Moment hierarchy for a Kitaev–Heisenberg–Γ-type model on the hyperhoneycomb lattice, K = (1, 1), J = −0.1, Γ = −0.3

Spins 1/2 with Pauli matrices σ = (X, Y, Z) sit on the infinite hyperhoneycomb lattice (the three-coordinated net (10,3)-b). Its 3D cell has four sites (A1 to A4), and A4(1,0,−1) is A4 shifted by (1,0,−1) cells. Each cell's six bonds form two symmetry classes:
class 1, K₁ = 1: x-bonds A1–A4, A2–A3 (making dimers)
class 2, K₂ = 1: y-bonds A1–A2, A3–A4(1,0,−1); z-bonds A1–A2(0,1,0), A3–A4(0,0,−1) (making chains)
H = Σ K σᵞᵢσᵞⱼ + J Σ σᵢ·σⱼ + Γ Σ (σᵅᵢσᵝⱼ + σᵝᵢσᵅⱼ) counts each bond once, with J = −0.1 and Γ = −0.3. Here γ is the bond's own axis, and α and β are the other two. Bound the ground-state energy per site, e.

Bounds and proved ranges are rounded outwards (lower ends down, upper ends up). Gaps and percentages come from the printed numbers.

Let k₁, k₂ be the means of ⟨σᵞσᵞ⟩ over each class, c₁, c₂ those of ⟨σ·σ⟩ over each class and g₁, g₂ those of ⟨σᵅσᵝ + σᵝσᵅ⟩ over each class. Then e = 0.5 k₁ + k₂ − 0.05 c₁ − 0.1 c₂ − 0.15 g₁ − 0.3 g₂. A symmetry that permutes the bonds' axes permutes X, Y and Z with them, by a rotation that includes time reversal if the permutation is odd. One bond is diagonal in Bell states, with levels −0.7, −1.1, 1.5, 0.3. Term by term, e ≥ −(3/2) × 1.1 = −1.6500.

Any state bounds e from above. These repeat a unit along the given cell vectors, perhaps with commuting or disjoint gates on top, so that interval arithmetic can evaluate them on the infinite lattice.
optimized unit | repeated by | e ≤
16 unentangled spins | (1,1,1) (1,1,−1) (1,−1,0) | −0.7191
16 spins with 24 commuting gates exp(−iθSᶻSᶻ), one a bond, in local axes | (1,1,1) (1,1,−1) (1,−1,0) | −0.8165
one 12-site cluster | (1,2,0) (1,1,−1) (1,−1,0) | −0.8080
one 16-site cluster joined by four 4-site gates | (1,1,1) (1,1,−1) (1,−1,0) | −0.8319

The matrix ⟨P†Q⟩ over any list of operators is positive semidefinite in every state. A ground state averaged over symmetries keeps its energy, so entries can be equated under translations and 8 point operations, and many vanish or coincide by spin symmetries and time reversal. Optimizing over the remaining entries, or moments, is a semidefinite program, whose dual certificate is verified in interval arithmetic. The list is centred on A1, with 1 included, and reach is the sum of an operator's sites' distances from the centre, in bonds. For example, with A1, A4, A2, A2(0,1,0) as sites 0 to 3, the matrix's real part includes
P \ Q | X₀ | X₁ | X₂ | iZ₀Y₃ | iZ₀Z₁
X₀ | 1 | k₁ | ⟨X₀X₂⟩ | ⟨Y₀Y₃⟩ | (1/2)g₁
X₁ | k₁ | 1 | ⟨X₁X₂⟩ | 0 | (1/2)g₁
X₂ | ⟨X₀X₂⟩ | ⟨X₁X₂⟩ | 1 | 0 | 0
iZ₀Y₃ | ⟨Y₀Y₃⟩ | 0 | 0 | 1 | ⟨Z₁Y₃⟩
iZ₀Z₁ | (1/2)g₁ | (1/2)g₁ | 0 | ⟨Z₁Y₃⟩ | 1

rung | operators added (how many) | moments | e ≥ | relative gap to −0.8319 | seconds
1 | X, Y, Z to reach 1 (12); H's own bond strings to reach 1 (15) | 25 | −1.0439 | 25% | <0.1
2 | X, Y, Z to reach 2 (30) | 115 | −1.0349 | 24% | <0.1
3 | other Pauli strings on bonds to reach 3 (36) | 391 | −0.9522 | 14% | 0.2
4 | products of spins two steps apart to reach 2 (81) | 1301 | −0.9360 | 13% | 1
5 | three-spin products to reach 2 (81) | 1301 | −0.9287 | 12% | 3
6 | X, Y, Z to reach 3 (66); other Pauli strings on bonds to reach 5 (84); three-spin products to reach 3 (243) | 6688 | −0.9041 | 8.7% | 70
Three-spin products live on connected triples.

Starting from rung 5's −0.9287, each group of operators is either dropped or extended by one shell, and the extensions' gains were used to choose rung 6:
operators | e ≥ if dropped | next reach (how many) | moments | e ≥ if extended
X, Y, Z | −0.9418 | 3 (66) | 2564 | −0.9183
H's own bond strings | −0.9297 | 3 (45) | 2371 | −0.9253
other Pauli strings on bonds | −0.9443 | 5 (84) | 3191 | −0.9176
products of spins two steps apart | −0.9388 | not run | – | –
three-spin products | −0.9360 | 3 (243) | 2371 | −0.9102
Dropping other Pauli strings on bonds costs most, 0.0156 or 16% of that rung's gap. Of the extensions that were run, that of three-spin products gains most, 0.0185 or 19% of that rung's gap.

Rung 6 raises the −1.6500 found by hand to −0.9041, with a separate certificate that isn't printed. So −0.9041 ≤ e ≤ −0.8319, which is 0.1128 to 0.1850 below the unentangled state's −0.7191. Diagonalizing 16 sites with periods (1,1,1) (1,1,−1) (1,−1,0) gives an uncertified −0.8684. Minimizing and maximizing a mean under rung 5 and e ≤ −0.8319 bounds it too.
symmetry-averaged mean | rung 6, uncertified | best trial state | proved range
k₁ | −0.514 | −0.500 | −0.877 to 0.012
k₂ | −0.514 | −0.445 | −0.677 to −0.229
c₁ | 0.205 | −0.244 | not run
c₂ | 0.205 | 0.004 | not run
g₁ | 0.226 | 0.345 | not run
g₂ | 0.226 | 0.324 | −0.158 to 0.659

At other values of Γ, rung 5 and a state with commuting gates, its repeating unit and angles chosen afresh for each row, give these bounds, beside some of the rung's uncertified means:
Γ | e ≥ | e ≤ | relative gap | g₁ | g₂
−0.9 | −1.3613 | −1.2577 | 8.2% | 0.65 | 0.65
−0.7 | −1.1783 | −1.0815 | 9.0% | 0.56 | 0.56
−0.5 | −1.0290 | −0.9201 | 12% | 0.42 | 0.42
−0.1 | −0.8886 | −0.7759 | 15% | 0.06 | 0.06
0.1 | −0.8891 | −0.7442 | 19% | −0.07 | −0.07
0.5 | −1.0647 | −1.0319 | 3.2% | −0.50 | −0.50